Model of an ion on its first red and second blue sidebands: sixth level of a sector

A doublet (σz = ±1, σ₊ = σ₋† = |↑⟩⟨↓|) couples to an untruncated oscillator a. In units of a's quantum,
H = a†a + 2.5σz + 0.6(aσ₊ + a†σ₋) + 0.3(a†²σ₊ + a²σ₋).
Enclose the sixth-lowest eigenvalue E among the states that H connects to |0,↓⟩ (no quanta).

Bounds are rounded outwards (lower ones down, upper ones up). Gaps come from the printed numbers.

aσ₊ annihilates |0,↓⟩, and a†²σ₊ and a†σ₋ alternately generate |0,↓⟩, |2,↑⟩, |3,↓⟩, |5,↑⟩, |6,↓⟩, …. In this chain d(n) = ⟨n|H|n⟩ and β(n) = ⟨n−1|H|n⟩², counting sites from 0.
|3j,↓⟩: d(2j) = 3j − 2.5, β(2j) = 0.36(3j).
|3j+2,↑⟩: d(2j+1) = (3j+2) + 2.5 = 3j + 4.5, β(2j+1) = 0.09(3j+2)(3j+1).
Thus d = −2.5, 4.5, 0.5, 7.5, 3.5, 10.5, 6.5, 13.5, … and β = 0, 0.18, 1.08, 1.8, 2.16, 5.04, 3.24, 9.9, ….

For any weight q > 0, a link can lower the energy by at most qψ(n)² + (β/q)ψ(n−1)², by a completed square. So H ≥ diag R, with R(n) = d(n) − q(n) − β(n+1)/q(n+1) and q(0) = 0. For the tail, q(2j) = 0.16(3j) and q(2j+1) = 0.5(3j+2) give
R(2j) = 3j − 2.5 − 0.16(3j) − 0.18(3j+1) = 1.98j − 2.68,
R(2j+1) = 3j + 4.5 − 0.5(3j+2) − 2.25 = 1.5j + 1.25.
Beyond site 14, R(n) ≥ R(15) = 11.75 ≥ x = 7.076, so there the pivots of H − x, eliminated inwards by p(n) = d(n) − x − β(n+1)/p(n+1), are at least q(n). From q(15) = 11.5, rounding down:
p(14): 11.424 − 45.54/11.5 → 7.464
p(13): 15.424 − 7.56/7.464 → 14.411
p(12): 8.424 − 34.2/14.411 → 6.05
p(11): 12.424 − 6.48/6.05 → 11.352
p(10): 5.424 − 24.48/11.352 → 3.267
p(9): 9.424 − 5.4/3.267 → 7.771
p(8): 2.424 − 16.38/7.771 → 0.316
p(7): 6.424 − 4.32/0.316 → −7.247
p(6): −0.576 + 9.9/7.247 → 0.79
p(5): 3.424 − 3.24/0.79 → −0.678
p(4): −3.576 + 5.04/0.678 → 3.857
p(3): 0.424 − 2.16/3.857 → −0.137
p(2): −6.576 + 1.8/0.137 → 6.562
p(1): −2.576 − 1.08/6.562 → −2.741
p(0): −9.576 + 0.18/2.741 → −9.511
With five negative pivots, Sylvester's law of inertia allows at most five levels below x, so E ≥ 7.076.

Cutting the chain after site 14 can only raise each level (Ritz). At x = 7.078, rounding up:
p(14): 11.422 → 11.422
p(13): 15.422 − 7.56/11.422 → 14.761
p(12): 8.422 − 34.2/14.761 → 6.106
p(11): 12.422 − 6.48/6.106 → 11.361
p(10): 5.422 − 24.48/11.361 → 3.268
p(9): 9.422 − 5.4/3.268 → 7.77
p(8): 2.422 − 16.38/7.77 → 0.314
p(7): 6.422 − 4.32/0.314 → −7.335
p(6): −0.578 + 9.9/7.335 → 0.772
p(5): 3.422 − 3.24/0.772 → −0.774
p(4): −3.578 + 5.04/0.774 → 2.934
p(3): 0.422 − 2.16/2.934 → −0.314
p(2): −6.578 + 1.8/0.314 → −0.845
p(1): −2.578 + 1.08/0.845 → −1.299
p(0): −9.578 + 0.18/1.299 → −9.439
Six are negative, so E < 7.078.

Likewise, with more digits and enough sites to converge, for levels 1 to 7:
level | uncoupled | lower | upper
1 | −2.5 | −2.5271 | −2.5270
2 | 0.5 | −0.0017 | −0.0016
3 | 3.5 | 2.4144 | 2.4145
4 | 4.5 | 4.7289 | 4.7290
5 | 6.5 | 4.7935 | 4.7936
6 | 7.5 | 7.0775 | 7.0776
7 | 9.5 | 8.1049 | 8.1050
Levels 4 and 5 stay at least 0.0645 apart.

Levels 5 to 7 have the mean spacing D ≈ 1.66. Each row is a separate certificate, whose pivots keep more digits than the worked ones.
last site kept | lower (pivots) | upper (chain cut there) | gap/D | time
5 | 3.26 (tail) | 11.21 | 4.8 | 4 ms
7 | 5.24 (tail) | 8.11 | 1.7 | 4 ms
9 | 6.96 | 7.35 | 0.23 | 4 ms
12 | 7.0737 | 7.0822 | 0.0051 | 4 ms
15 | 7.077504 | 7.077521 | 1.0e-5 | 5 ms
18 | 7.077515576 | 7.077515590 | 8.4e-9 | 3 ms
(tail): set by the least R further out.

The uncertified eigenvector's largest weights are 61.6% on |12,↓⟩, 16.7% on |14,↑⟩ and 8.5% on |15,↓⟩, with ⟨a†a⟩ ≈ 12.3 and ⟨σz⟩ ≈ −0.563.